Anticommutation bounds for the XYZ model on a fan of 4 triangles

With Pauli matrices X, Y, Z on 6 sites, H is the sum of
XᵢXⱼ + 3YᵢYⱼ + 4ZᵢZⱼ on i–j = 1–2, 1–6, 2–3, 2–6, 3–4, 3–6, 4–5, 4–6, 5–6
Bound its lowest eigenvalue E₀.

Bounds, including those on the stars' eigenvalues, are rounded outwards (lower ones down, upper ones up). Percentages come from the printed bounds.

The 27 terms alone give E₀ ≥ −9×1 − 9×3 − 9×4 = −72. If strings P anticommute in pairs, (Σ cP)² = Σ c². Split H into such groups, and add up their minima:
  X₁X₂ + 3Y₂Y₃ + 4Z₂Z₆ ≥ −√26
  3Y₁Y₂ + 4Z₂Z₃ + X₂X₆ ≥ −√26
  4Z₁Z₂ + X₁X₆ + 3Y₂Y₆ ≥ −√26
  3Y₁Y₆ + X₃X₆ + 4Z₅Z₆ ≥ −√26
  4Z₁Z₆ + 3Y₃Y₆ + X₅X₆ ≥ −√26
  X₂X₃ + 3Y₃Y₄ + 4Z₃Z₆ ≥ −√26
  X₃X₄ + 4Z₄Z₅ + 3Y₄Y₆ ≥ −√26
  4Z₃Z₄ + 3Y₄Y₅ + X₄X₆ ≥ −√26
  X₄X₅ + 4Z₄Z₆ + 3Y₅Y₆ ≥ −√26
So E₀ ≥ −9×√26 ≥ −45.892.

Or split H into stars, each with half of each of one site's bonds. Their lowest eigenvalues are at least −5.51 for {1,5}, −7.583 for {2,3,4} and −11.339 for {6}, so E₀ ≥ −45.108.

From above, take a stabilizer state with X₁X₆ = Y₁Y₆ = X₂X₃ = Y₂Y₃ = X₄X₅ = Y₄Y₅ = −1. Then Z₁Z₆ = −X₁X₆·Y₁Y₆ = −1, Z₂Z₃ = −X₂X₃·Y₂Y₃ = −1 and Z₄Z₅ = −X₄X₅·Y₄Y₅ = −1. The other 18 terms average 0, as each anticommutes with one of these (X₁X₂ with Y₁Y₆, Y₁Y₂ with X₁X₆, Z₁Z₂ with X₁X₆, X₂X₆ with Y₁Y₆, Y₂Y₆ with X₁X₆, Z₂Z₆ with X₁X₆, X₃X₄ with Y₂Y₃, Y₃Y₄ with X₂X₃, …). So E₀ ≤ −3×4 − 3×3 − 3×1 = −24.

Diagonalization certifies −29.04423 ≤ E₀ ≤ −29.04422. Relative to that upper bound, the groups are 58% off, the stars 55% and the stabilizer state 17%. A moment bound minimizes ⟨H⟩ requiring only ⟨O†O⟩ ≥ 0, for O in the span of 1 and:
  the 18 single Paulis (27 moments after symmetry): E₀ ≥ −40.930, 41% off
  the 27 terms, knowing only which anticommute (Lovász): E₀ ≥ −45.892, 58% off
  the terms, with their true products (93 moments): E₀ ≥ −29.561, 1.8% off
  + all strings on a site or bond (162 moments): E₀ ≥ −29.207, 0.56% off
  + products of touching terms (240 moments, 0.3 s): E₀ ≥ −29.0443, <0.001% off
  + products of any two terms (303 moments, 3 s): E₀ ≥ −29.0443, <0.001% off

Uncertified means of each type of term:
term | Lovász | last relaxation | a ground state
XX | −0.196 | −0.357 | −0.357
YY | −0.588 | −0.383 | −0.383
ZZ | −0.784 | −0.430 | −0.430